Ground-state bootstrap of a loop of three Josephson junctions

Superconducting islands 1 and 2 and the ground, 0, are joined by the junctions 1–0, 1–2 (flux phase π) and 2–0. A junction of the default area, 1, has capacitance C and Josephson energy 0.5, in units of e²/2C. H = 4nᵀc⁻¹n + V, where c is the capacitance matrix in units of C, nⱼ = −i ∂/∂φⱼ counts Cooper pairs, with no cut-off, and
  V = −0.5 cos φ₁ − 0.5 cos φ₂ + 0.5 cos(φ₁ − φ₂).
Bound the ground energy E₀ on both sides.

Bounds, including derived ones, are rounded outwards (lower ones down, upper ones up). Gaps and growth factors come from the printed numbers, and keep two significant digits.

Here c = [2, −1; −1, 2], so the charging energy is (8n₁² + 8n₁n₂ + 8n₂²)/3. The ground state is invariant under (φ₁, φ₂) → (−φ₁, −φ₂) and (φ₁, φ₂) → (φ₂, φ₁). For an angle θ, write i[H, θ] = 2κm with [θ, m] = i, and V′ = i[m, V]. The stationarity of m sin tθ is the recursion 2κt⟨m cos tθ m⟩ = ⟨V′ sin tθ⟩ − ½κt³⟨cos tθ⟩. For instance, at t = 1:
  θ = φ₁: κ = 8/3, m = n₁ + 0.5n₂, V′ = 0.5 sin φ₁ + 0.25 sin φ₂ − 0.25 sin(φ₁ − φ₂)
    ⟨m cos θ m⟩ = (6 − 32⟨cos φ₁⟩ − 3⟨cos φ₂⟩ − 6⟨cos 2φ₁⟩ − 3⟨cos(φ₁ + φ₂)⟩ + 3⟨cos(φ₁ − φ₂)⟩ + 3⟨cos(2φ₁ − φ₂)⟩)/128
  θ = φ₁ − φ₂: κ = 8/3, m = 0.5n₁ − 0.5n₂, V′ = 0.25 sin φ₁ − 0.25 sin φ₂ − 0.5 sin(φ₁ − φ₂)
    ⟨m cos θ m⟩ = (−6 + 3⟨cos φ₁⟩ + 3⟨cos φ₂⟩ − 32⟨cos(φ₁ − φ₂)⟩ − 3⟨cos(2φ₁ − φ₂)⟩ − 3⟨cos(φ₁ − 2φ₂)⟩ + 6⟨cos(2φ₁ − 2φ₂)⟩)/128

For a real periodic F, H is the local energy ε = (H exp F)/exp F plus a positive form in the operators ∂ⱼ − ∂ⱼF. Take
  F = 0.15 cos φ₁ + 0.15 cos φ₂ − 0.15 cos(φ₁ − φ₂)
  ∂₁F = −0.15 sin φ₁ + 0.15 sin(φ₁ − φ₂)
  ∂₂F = −0.15 sin φ₂ − 0.15 sin(φ₁ − φ₂)
  ε = −0.09 − 0.07 cos φ₁ − 0.07 cos φ₂ + 0.03 cos 2φ₁ + 0.03 cos(φ₁ + φ₂) + 0.07 cos(φ₁ − φ₂) + 0.03 cos 2φ₂ − 0.03 cos(2φ₁ − φ₂) − 0.03 cos(φ₁ − 2φ₂) + 0.03 cos(2φ₁ − 2φ₂)
A sum of squares proves ε ≥ −0.165, so E₀ ≥ −0.165.

At level L, an operator O combines products of up to L of V's exponentials, and of up to L − 1 with one nⱼ. Every state has ⟨O†O⟩ ≥ 0, and the ground state is stationary and has ⟨O†[H, O]⟩ ≥ 0 too. The least and greatest ⟨H⟩ that they allow bound E₀, by exactly checked semidefinite duals. The gap is from the lower bound to the best trial energy, relative to the energy gained from V, −E₀ ≈ 0.115.

L | operators | lower, from ⟨O†O⟩ alone | lower | upper | gap | seconds
1 | 9 | −0.1894 | −0.1336 | none | 0.16 | 0.1
2 | 33 | −0.11620 | −0.115511 | 0.9654 | 1.2×10⁻⁴ | 0.2
3 | 75 | −0.115507 | −0.115496719 | 0.9027 | 8.7×10⁻⁹ | 1

Trial states give E₀ ≤ −0.0782 (a product state) and E₀ ≤ −0.115496718 (all |nⱼ| ≤ 15). The bootstrap's upper bound can't pass about 0.60, the ground energy with n shifted by (1/3, 1/3), whose commutators are the same. With constraints left out at level 2:

restriction | lower | distance from the best trial energy grows by
no exponential multiplies an nⱼ | −0.1169 | ×98
only multiples of one term's angle | −0.115539 | ×3.0
⟨O†[H, O]⟩ ≥ 0 only at level 1, stationarity kept | −0.11618 | ×48
no product of two exponentials | −0.1167 | ×84
no new operator uses φ₁ or φ₂ | −0.1223 | ×480

The constraints bound other means too. The last two columns are uncertified.

mean of | certified at level 2, with ⟨H⟩ ≤ the trial energy | an optimum of ⟨O†O⟩ ≥ 0 at level 1 | product state
cos φ₁ | [0.13861, 0.13925] | 0.21 | 0.16
cos(φ₁ − φ₂) | [−0.1394, −0.1383] | −0.21 | 0.024
n₁² | [0.02313, 0.02332] | 0.031 | 0.012
n₁n₂ | [−0.01169, −0.01152] | −0.015 | 0 within 10⁻⁴

O = −sin φ₁ + sin φ₂ − sin(φ₁ − φ₂) has zero mean, ⟨O[H, O]⟩ ≤ 4.51 and ⟨O²⟩ ≥ 1.963, so E₁ − E₀ ≤ 2.298 (diagonalization gives 2.275). With a flux phase of 0 on junction 1–2 instead, level 2 and a trial state put E₀ in [−0.16364, −0.16359], lower by at least 0.0480. With a flux phase of π/2 on junction 1–2 instead, level 2 and a trial state put E₀ in [−0.13994, −0.13990], lower by at least 0.0244. Second-order perturbation theory gives −0.1406, which is provably too low.